A ladder of bounds on the lowest ¹Σg⁺, ³Σu⁺ and ¹Σu⁺ levels of two electrons on five charges 3/4 (line, R = 2.5 bohr)

Two electrons move in the continuum around fixed point charges: X(1), X(2), X(3), X(4) and X(5) lie on a line in that order, with spacing R, where R = 2.5. In atomic units Ĥ = h₁ + h₂ + 1/r₁₂, with h = −∇²/2 − (3/4)/r_X(1) − (3/4)/r_X(2) − (3/4)/r_X(3) − (3/4)/r_X(4) − (3/4)/r_X(5). Energies omit the Coulomb energy among the centres, 4·(9/16)/2.5 + 3·(9/16)/5 + 2·(9/16)/7.5 + (9/16)/10 ≈ 1.444. The point group is D∞h, of whose rotations about the z axis only multiples of 45° are used to sort the states. In each of the sectors ¹Σg⁺ (totally symmetric), ³Σu⁺ (transforming like z) and ¹Σu⁺, the levels are E₀ ≤ E₁ ≤ …, with each multiplet counted once. Enclose E₀.

Bounds are rounded outwards (lower ones and ρ down, upper ones up). Percentage gaps come from the printed numbers.

The simplest bound unites the centres. With the hydrogen-like g_A = −∇²/2 − 3.75/r_A, h = (1/5)g_X(1) + (1/5)g_X(2) + (1/5)g_X(3) + (1/5)g_X(4) + (1/5)g_X(5), so dropping the repulsion and filling each g's shells gives at least −14.0625 for singlets (1s²) and −8.7890625 for triplets (1s 2s). The states of h below −0.36 are counted by the eigenvalues above 1 of its Birman–Schwinger kernel. Expanding that in 1425 Sturmians, with a bound on the rest, shows that eigenvalue number 24 is at most 0.986, so there are only 23: 5×σg + 4×σu + 3×πu + 2×πg + δg + δu. Gaussian orbitals |i⟩ approximate those, and 2×σg + πg more allow for correlation. Bounds on their residuals prove h ≥ Σ eᵢ|i⟩⟨i| − 0.36(1 − P), where P projects on all 27. These are the main ones used below, with their radius about the centre of charge, their mean inverse distance from each kind of centre (which shows where they sit) and their e:

orbital | √⟨r²⟩ | ⟨1/r_X(1)⟩ | ⟨1/r_X(2)⟩ | ⟨1/r_X(3)⟩ | e
1σg | 2.34 | 0.23 | 0.48 | 0.70 | −1.2186
1σu | 3.45 | 0.31 | 0.52 | 0.35 | −1.0842
2σg | 4.08 | 0.39 | 0.36 | 0.45 | −0.9325
2σu | 4.82 | 0.43 | 0.33 | 0.28 | −0.7594
3σg | 4.8 | 0.34 | 0.40 | 0.39 | −0.6196

¹Σg⁺ has 7·8/2 (σg⊗σg) + 4·5/2 (σu⊗σu) + 3·4/2 (πu⊗πu) + 3·4/2 (πg⊗πg) + 1·2/2 (δg⊗δg) + 1·2/2 (δu⊗δu) = 52 configurations. ³Σu⁺ has 7·4 (σg⊗σu) + 3·3 (πu⊗πg) + 1·1 (δg⊗δu) = 38 configurations. ¹Σu⁺ has 7·4 (σg⊗σu) + 3·3 (πu⊗πg) + 1·1 (δg⊗δu) = 38 configurations. Without repulsion a configuration has its bare energy, the sum of its e. A state with an electron outside P is only known to lie above −1.2186 − 0.36 = −1.5786, a ceiling on every bound from these orbitals. Bazley's projection restores part of the repulsion: by Cauchy–Schwarz, 1/r₁₂ is at least the operator that is (Q r₁₂ Q)⁻¹ on a set Q of configurations and 0 elsewhere, so that replacement lowers every level.

Alone in Q, a configuration is lifted by 1/⟨r₁₂⟩, which is less than its true ⟨1/r₁₂⟩, while the others stay at their bare energies. The lowest few are:

sector | configuration | bare | ⟨r₁₂⟩ | bare + 1/⟨r₁₂⟩ | ⟨1/r₁₂⟩
¹Σg⁺ | (1σg)² | −1.2186 − 1.2186 = −2.4372 | 2.958 | −2.10 | 0.461
¹Σg⁺ | (1σu)² | −1.0842 − 1.0842 = −2.1684 | 4.258 | −1.93 | 0.372
¹Σg⁺ | 1σg 2σg | −1.2186 − 0.9325 = −2.1511 | 4.036 | −1.90 | 0.402
¹Σg⁺ | (2σg)² | −0.9325 − 0.9325 = −1.8650 | 4.990 | −1.66 | 0.326
³Σu⁺ | 1σg 1σu | −1.2186 − 1.0842 = −2.3028 | 4.678 | −2.09 | 0.248
³Σu⁺ | 1σu 2σg | −1.0842 − 0.9325 = −2.0167 | 5.883 | −1.85 | 0.223
³Σu⁺ | 1σg 2σu | −1.2186 − 0.7594 = −1.9780 | 4.945 | −1.78 | 0.245
³Σu⁺ | 1σu 3σg | −1.0842 − 0.6196 = −1.7038 | 5.261 | −1.51 | 0.250
¹Σu⁺ | 1σg 1σu | −1.2186 − 1.0842 = −2.3028 | 2.853 | −1.95 | 0.472
¹Σu⁺ | 1σu 2σg | −1.0842 − 0.9325 = −2.0167 | 3.459 | −1.73 | 0.419
¹Σu⁺ | 1σg 2σu | −1.2186 − 0.7594 = −1.9780 | 4.814 | −1.77 | 0.315
¹Σu⁺ | 1σu 3σg | −1.0842 − 0.6196 = −1.7038 | 5.050 | −1.51 | 0.355

With Q made of all configurations of the lowest orbitals (33 s in all), each sector's first two levels are bounded as follows:

orbitals | size of Q in ¹Σg⁺ | E₀ ≥ | E₁ ≥ | size of Q in ³Σu⁺ | E₀ ≥ | E₁ ≥ | size of Q in ¹Σu⁺ | E₀ ≥ | E₁ ≥
1 | 1 | −2.1684 | −2.1511 | 0 | −2.3028 | −2.0167 | 0 | −2.3028 | −2.0167
2 | 2 | −2.1511 | −2.1069 | 1 | −2.0891 | −2.0167 | 1 | −2.0167 | −1.9780
3 | 4 | −2.1112 | −1.9093 | 2 | −2.0847 | −1.9780 | 2 | −1.9780 | −1.9560
4 | 6 | −2.1112 | −1.9043 | 4 | −2.0826 | −1.8167 | 4 | −1.9585 | −1.7476
7 | 10 | −2.1097 | −1.9014 | 6 | −2.0823 | −1.8132 | 6 | −1.9581 | −1.7420
11 | 18 | −2.1080 | −1.8991 | 13 | −2.0815 | −1.8128 | 13 | −1.9549 | −1.7402
23 | 36 | −2.1073 | −1.8974 | 27 | −2.0811 | −1.8116 | 27 | −1.9539 | −1.7369
24 | 42 | −2.1064 | −1.8961 | 31 | −2.0810 | −1.8115 | 31 | −1.9536 | −1.7367
27 | 52 | −2.1061 | −1.8953 | 38 | −2.0809 | −1.8113 | 38 | −1.9526 | −1.7354

For a normalized ψ of K symmetrized correlated Gaussians, λ = ⟨Ĥ⟩ is an upper bound and r = (Ĥ − λ)ψ is the residual. If λ < ρ ≤ E₁, then (Ĥ − E₀)(Ĥ − ρ) ≥ 0, which gives Temple's E₀ ≥ λ − ‖r‖²/(ρ − λ). Even with half its kinetic energy, h is certified to stay above −1.69. So with T the electrons' kinetic energy and any s > 0, Ĥ + c ≥ (T + s)/2 for c = 3.38 + s/2. Dividing the product by Ĥ + c discounts the residual's short wavelengths, and gives the weighted bound E₀ ≥ λ − μ(ρ + c)/(ρ − λ) for a certified μ ≥ 2⟨r|(T + s)⁻¹|r⟩. Both norms are rounded up far enough to cover the rounding of λ.

¹Σg⁺ has ρ = −1.896, s = 0.5 and c = 3.63:

K | λ | ‖r‖² | μ | Temple's bound | weighted bound | seconds
4 | −2.071 | 0.274 | 0.0562 | −3.64 | −2.628 | 0.2
8 | −2.090 | 0.195 | 0.0232 | −3.10 | −2.298 | 0.3
16 | −2.0980 | 0.133 | 0.00732 | −2.757 | −2.1609 | 0.8
32 | −2.1007 | 0.0761 | 0.00167 | −2.473 | −2.1149 | 1.8
64 | −2.10127 | 0.0327 | 0.000240 | −2.261 | −2.10330 | 5.7
128 | −2.101356 | 0.0130 | 2.29×10⁻⁵ | −2.1647 | −2.101550 | 19
256 | −2.1013636 | 0.00483 | 2.01×10⁻⁶ | −2.1249 | −2.1013806 | 72

In the last row ρ − λ = 0.2053636, so the weighted bound subtracts 2.01×10⁻⁶·1.734/0.2053636 ≤ 0.0000170.

³Σu⁺ has ρ = −1.812, s = 0.5 and c = 3.63:

K | λ | ‖r‖² | μ | Temple's bound | weighted bound | seconds
4 | −2.052 | 0.273 | 0.0492 | −3.19 | −2.425 | 0.1
8 | −2.070 | 0.187 | 0.0176 | −2.795 | −2.195 | 0.3
16 | −2.0762 | 0.124 | 0.00537 | −2.546 | −2.1132 | 0.7
32 | −2.07808 | 0.0670 | 0.00119 | −2.330 | −2.08622 | 1.7
64 | −2.078494 | 0.0265 | 0.000139 | −2.1780 | −2.079443 | 5.3
128 | −2.0785405 | 0.0109 | 1.30×10⁻⁵ | −2.1195 | −2.0786292 | 21
256 | −2.07854468 | 0.00429 | 1.32×10⁻⁶ | −2.0947 | −2.07855369 | 72

In the last row ρ − λ = 0.26654468, so the weighted bound subtracts 1.32×10⁻⁶·1.818/0.26654468 ≤ 0.00000901.

¹Σu⁺ has ρ = −1.736, s = 0.5 and c = 3.63:

K | λ | ‖r‖² | μ | Temple's bound | weighted bound | seconds
4 | −1.902 | 0.269 | 0.0654 | −3.53 | −2.649 | 0.1
8 | −1.930 | 0.211 | 0.0322 | −3.02 | −2.245 | 0.3
16 | −1.9414 | 0.155 | 0.00923 | −2.697 | −2.0266 | 0.7
32 | −1.9446 | 0.0799 | 0.00215 | −2.328 | −1.9642 | 1.7
64 | −1.94542 | 0.0357 | 0.000305 | −2.116 | −1.94818 | 5.5
128 | −1.945525 | 0.0146 | 3.18×10⁻⁵ | −2.0153 | −1.945813 | 20
256 | −1.9455365 | 0.00598 | 2.80×10⁻⁶ | −1.9741 | −1.9455619 | 78

In the last row ρ − λ = 0.2095365, so the weighted bound subtracts 2.80×10⁻⁶·1.894/0.2095365 ≤ 0.0000254.

Here are the lower bounds together. In brackets is each one's gap to the best upper bound, relative to the ionization energy (the ion's ground energy, from a separate trial function, less this level's upper bound: −1.218 + 2.101 = 0.883 for ¹Σg⁺, −1.218 + 2.078 = 0.860 for ³Σu⁺, −1.218 + 1.945 = 0.727 for ¹Σu⁺).

method | ¹Σg⁺ | ³Σu⁺ | ¹Σu⁺
united centres | −14.063 (1355%) | −8.79 (780%) | −14.063 (1667%)
bare | −2.4372 (38%) | −2.3028 (26%) | −2.3028 (49%)
Bazley, one configuration | −2.1684 (7.6%) | −2.0891 (1.2%) | −2.0167 (9.8%)
Bazley, 27 orbitals | −2.1061 (0.54%) | −2.0809 (0.27%) | −1.9526 (0.97%)
Temple | −2.1249 (2.7%) | −2.0947 (1.9%) | −1.9741 (3.9%)
weighted | −2.1013806 (0.0019%) | −2.07855369 (0.0010%) | −1.9455619 (0.0035%)
E₀ ∈ | [−2.1013806, −2.1013636] | [−2.07855369, −2.07854468] | [−1.9455619, −1.9455365]

³Σu⁺ − ¹Σg⁺ is in [0.02280991, 0.02283592], and the first row whose bound on ³Σu⁺ proves that order is "Bazley, one configuration". ¹Σu⁺ − ¹Σg⁺ is in [0.1558017, 0.1558441], and the first row whose bound on ¹Σu⁺ proves that order is "Bazley, one configuration". Adding at most 1.444 for the centres puts ¹Σg⁺ below −0.657, at least 0.094 below separated centres with one 1s electron on a charge 3/4 and one 1s electron on another charge 3/4 (−9/32 − 9/32 = −0.5625), which is not the only way to break up. Adding at most 1.444 for the centres puts ³Σu⁺ below −0.634, at least 0.071 below separated centres with one 1s electron on a charge 3/4 and one 1s electron on another charge 3/4. The lowest triplet is ³Σu⁺, as the same methods give ³Σg⁺ ≥ −1.9168, ³Πu ≥ −1.6802, ³Πg ≥ −1.6126 and at least −1.5786 in every other sector. The last trial functions have these means, which are not bounds (Σ runs over the electrons, and equivalent centres are averaged):

state | kinetic energy | r₁₂ | 1/r₁₂ | Σ1/r_X(1) | Σ1/r_X(2) | Σ1/r_X(3)
¹Σg⁺ | 0.689 | 4.99 | 0.243 | 0.563 | 0.969 | 0.980
³Σu⁺ | 0.748 | 5.58 | 0.202 | 0.602 | 0.978 | 0.877
¹Σu⁺ | 0.747 | 4.60 | 0.266 | 0.618 | 0.823 | 1.064